The saturation field of the Hubbard model on a chain with triangles, four-rings and four sites per cell

Spin-½ electrons move on an infinite one-dimensional lattice with sites A, B, C and D in each cell. Each cell's bonds, with the far end's cell offset in brackets, are of five types:
  α: A–C
  β: B–C, C–D
  γ: B–D
  δ: A–D(1), B–A(1)
  ζ: C–C(1)
Coordination numbers are 3 for A, B and D, and 5 for C.

  H = −Σ_bonds t T_ij + Σ_sites U d_i,

with T_ij = Σ_σ (c†_iσ c_jσ + h.c.), n_i = n_i↑ + n_i↓ and d_i = n_i↑ n_i↓. Here t = 1 and U = 12. There is n = 1 electron per site. A field adds −ω times the total Sᶻ. What is the least ω = ω_c at which the state with all spins up is a ground state?

Bounds are rounded outwards (lower ones down, upper ones up), and Lanczos's values of Δ up. Percentages come from the printed bounds.

A lower bound on ω_c. The polarized state cannot hop, and is an eigenstate of H with energy 0 per site. If one flipped spin changes H by Δ, a dilute gas of them wins for ω < −Δ. Apply −S⁻_A − S⁻_B + 4 S⁻_C − S⁻_D, summed over the cells R with phase exp(ikR) at k = π. Lanczos's recursion from this state has the diagonal elements 0, 12, 97584/8149, ≈11.712, ≈9.3970 and squared couplings 294/19, 16298/931, ≈13.273, ≈13.488. Numbers marked ≈ are rounded from exact fractions, which the later steps use. Two vectors give Δ = 6 − √(36 + 294/19) ≤ −1.1745, and further ones −1.2923, −1.3030 and −1.3043.
A larger basis has every configuration, up to translation, that H reaches in a few steps from a flip within one site. With 160 of them, the lowest Δ is about −0.670 at k = 0, −0.764 at π/6, −0.869 at π/3, −1.008 at π/2, −1.156 at 2π/3, −1.266 at 5π/6 and −1.307 at π. At k = π the proved bounds are:
steps | configurations | ω_c is at least
1 | 18 | 1.1837
2 | 42 | 1.2977
3 | 72 | 1.3062
4 | 100 | 1.3066
Going on to 352 configurations adds nothing at this precision.
The flip can also fall apart. A hole at k = π changes H by at most −3.2491, and a distant down electron at k = 0 by at most 8.2680, which together prove nothing.

An upper bound. Spread the terms of one cell of H − ωSᶻ − μ Σ n_i over equivalent places in a cluster operator h, or in several (I, II, …). The whole is then a positive sum of symmetric copies of these, so if all spins up is lowest in each, it is an exact ground state. The table has the least ω for which this was proved, with each type of term's total shared equally and with the shares optimized. In equal sharing, each of several clusters counts once for every symmetric copy that it has per cell. The equivalent sites are B ~ D. Sites are named by position, so B1 is site B of cell 1.
row | sites | bonds | equal weights | optimized | excess over 1.3066 | seconds
(a) | B0 C0 D0; A0 C0 D1; B0 C0 C1 | 2β 1γ; 1α 1δ; 1β 1ζ | 3.867 | 2.344 | 79% | 0.5
(b) | A0 C0 C1 D1; A0 B0 C0 D0 | 1α 1β 1δ 1ζ; 1α 2β 1γ | 2.576 | 2.148 | 64% | 0.4
(c) | A0 C0 C1 D1; A0 B1 C1 D1 | 1α 1β 1δ 1ζ; 2β 1γ 1δ | 3.587 | 2.138 | 64% | 0.5
(d) | A0 C0 B1 C1 D1 | 1α 2β 1γ 1δ 1ζ | 2.134 | 2.019 | 55% | 0.4
(e) | A0 B0 C0 D0 C1 D1 | 1α 3β 1γ 1δ 1ζ | 2.263 | 1.926 | 47% | 1
(f) | B0 C0 D0 A1 C1 D2 | 1α 2β 1γ 2δ 1ζ | 2.288 | 1.987 | 52% | 1
(g) | A0 B0 C0 D0 A1 C1 D1 | 2α 3β 1γ 2δ 1ζ | 1.936 | 1.877 | 44% | 4
(h) | A0 B1 C1 D1 A2 C2 D3 | 1α 2β 1γ 3δ 1ζ | 2.434 | 1.962 | 50% | 4

Row (d), with sites numbered from 1 as listed, has bonds α 12, β 34 45, γ 35, δ 15, ζ 24. At ω = 2.02 and μ = 5.123, take
  h = −T_12 − 0.476 T_34 − 1.524 T_45 − T_35 − 2 T_15 − T_24 + 12 d_1 + 1.912 d_3 + 22.088 d_5 + 4.306 d_2 + 7.694 d_4 − 5.123 n_1 + 0.19 n_3 − 10.436 n_5 − 1.708 n_2 − 3.415 n_4 − 2.02 Sᶻ_1 − 0.656 Sᶻ_3 − 3.384 Sᶻ_5 − 0.928 Sᶻ_2 − 1.092 Sᶻ_4.
All spins up has −24.532. With Sᶻ lower by ½, 1, 3/2, … the lowest levels exceed that by about 0.02, 0.0008, 0.002, 0.47, 1.24, 1.81, 3.04, 3.65, 7.42, 8.08. So ω_c ≤ 2.02. The table's 2.019 has a separate certificate, not shown, with less rounded coefficients.

Row (e) has bonds α 13, β 23 34 56, γ 24, δ 16, ζ 35. At ω = 1.93 and μ = 5.011, take
  h = −T_13 − 1.394(T_23 + T_34)/2 − 0.606 T_56 − T_24 − 2 T_16 − T_35 + 12 d_1 + 10.863(d_2 + d_4)/2 + 13.137 d_6 + 11.16 d_3 + 0.84 d_5 − 5.011 n_1 − 3.216(n_2 + n_4)/2 − 6.806 n_6 − 5.057 n_3 + 0.046 n_5 − 1.93 Sᶻ_1 − 1.611(Sᶻ_2 + Sᶻ_4)/2 − 2.249 Sᶻ_6 − 1.151 Sᶻ_3 − 0.779 Sᶻ_5.
All spins up has −23.904. The levels exceed that by about 0.08, 0.002, 0.03, 0.12, 0.77, 1.06, 1.96, 2.44, 3.67, 4.29, 6.98, 7.72. So ω_c ≤ 1.93. The table's 1.926 has a separate certificate.

Row (g) is best, and equal weights reach only 1.936. Result: 1.3066 ≤ ω_c ≤ 1.877. So no larger complex can lie more than 0.5704 per flip below the best of the trial states. The upper bound comes from row (g), by a separate certificate that is not shown.